He⁺ in a hard sphere with a square-planar field

In atomic units and without spin, H = ½p² − 2/r + 0.07(x⁴ − 6x²y² + y⁴) in the continuum ball r < 3, with ψ = 0 at its wall. Enclose E, the lowest level with L_z ≡ 0 mod 4, even parity in y and even parity in z. Levels are counted within that sector.

Bounds are rounded outwards (lower ones and floors down, upper ones up). Gaps come from the printed numbers.

Split off U = 0.07(x⁴ − 6x²y² + y⁴), which is at least −5.67 in the ball. The rest separates, and local energies bound its first levels:
level | orbital (m) | at least | with U = −5.67
1 | 1s | −1.998 | −7.668
2 | 2s | 0.050 | −5.620
3 | 3d (0) | 0.721 | −4.949
4 | 3s | 2.526 | −3.144
5 | 5g (0) | 2.750 | −2.920
6 | 5g (4) | 2.750 | −2.920
7 | 4d (0) | 3.208 | −2.462
8 | 7i (0) | 5.237 | −0.433
9 | 7i (4) | 5.237 | −0.433
10 | 4s | 6.185 | 0.515

Try f = (3 − r)Y(0, 0), where Y(ℓ, m) are normalized spherical harmonics with Condon–Shortley signs, taken real and going as cos mφ.
  (x⁴ − 6x²y² + y⁴)Y(0, 0) = r⁴[(8√35/105)Y(4, 4)], and ⟨r⁴⟩ = 135/14.
With ⟨½p²⟩ = 5/9 and ⟨1/r⟩ = 5/6, E ≤ 5/9 − 5/3 ≤ −1.111, and the variance is 1.586. Temple's bound E ≥ ⟨H⟩ − variance/(ρ − ⟨H⟩) needs a floor ρ under level 2 but above ⟨H⟩, and −5.620 is too low.

To raise it, replace U by sU − 5.67(1 − s), so that every level rises with s. A floor ρ for one level then stays valid at larger s. There, each negative root of (H − ρ)v = μ(H − ρ)²v in a basis gives a floor ρ + 1/μ for one of the levels below (Lehmann). With 100 polynomials, and each s chosen beforehand from their Ritz values:
s | floor used | new floors, from level 1 | seconds, given the matrices
0.15 | 0.515 for level 10 | −6.817, −4.772, −4.102, −2.322, −2.102, −2.021, −1.605, 0.347, 0.483 | 0.005
0.45 | 0.347 for level 8 | −5.117, −3.093, −2.424, −0.783, −0.439, −0.223, 0.153 | 0.005
0.5 | 0.153 for level 7 | −4.833, −2.816, −2.147, −0.532, −0.161, 0.072 | 0.004
0.55 | −0.161 for level 5 | −4.550, −2.540, −1.870, −0.282 | 0.004
0.8 | −0.282 for level 4 | −3.133, −1.173, −0.495 | 0.004
0.9 | −0.495 for level 3 | −2.567, −0.634 | 0.004
With ρ = −0.634 as the floor for level 2, the single function f gives about −1.1111 − 1.586/0.4771, so E ≥ −4.5. Two orthogonal functions, each normalized, do better:
function | row of H | row of H² | coefficient
(3 − r)Y(0, 0) | −1.111, 0.882 | 2.821, −1.615 | 5
(3 − r)(r − 3/2)Y(0, 0) | 0.882, 0 | −1.615, 5.260 | −1
That mixture has ⟨H⟩ ≈ −36.595/26 ≈ −1.408, ⟨H²⟩ ≈ 91.935/26 ≈ 3.536 and variance 1.55, so −3.5 ≤ E ≤ −1.4.

Lehmann's lower bound is Temple's for the best mixture. Here it and Ritz's upper bound use polynomials in r, x, y and z that vanish at the wall, and Δ ≈ 1.90 is the distance to level 2.
degree | functions | Lehmann from −0.634 | Ritz | gap/Δ | seconds, given the matrices
1 | 1 | −4.5 | −1.1 | 1.8 | 0.003
2 | 2 | −3.4 | −1.5 | 1.0 | 0.003
3 | 4 | −3.1 | −1.8 | 0.68 | 0.003
4 | 6 | −2.38 | −1.97 | 0.22 | 0.003
5 | 10 | −2.049 | −1.997 | 0.027 | 0.003
7 | 20 | −2.00042 | −1.99985 | 3.0e-4 | 0.003
9 | 35 | −2.00006 | −1.99989 | 8.9e-5 | 0.004
11 | 56 | −1.9999091 | −1.9999040 | 2.7e-6 | 0.005
14 | 100 | −1.99990458 | −1.99990438 | 1.1e-7 | 0.007
The first floor, −5.620, is below E itself.

The best function has ⟨x⁴ − 6x²y² + y⁴⟩ ≈ −0.0884 (f has 0), and its largest weights are 0.99931 on Y(0, 0), 6.5e-4 on Y(4, 4), 2.6e-5 on Y(2, 0), 4.4e-6 on Y(8, 8) and 2.8e-6 on Y(4, 0) (uncertified).

Scaling the applied field:
factor | steps in s | level 2's floor before | after | lower | upper
0.1 | 1 | −0.517 | 0.049 | −1.99714 | −1.99713
0.3 | 1 | −1.651 | 0.039 | −1.99734 | −1.99733
0.7 | 5 | −3.919 | −0.015 | −1.99841 | −1.99840
1 | 6 | −5.620 | −0.634 | −1.99991 | −1.99990
At factor 1.3 no bound was found.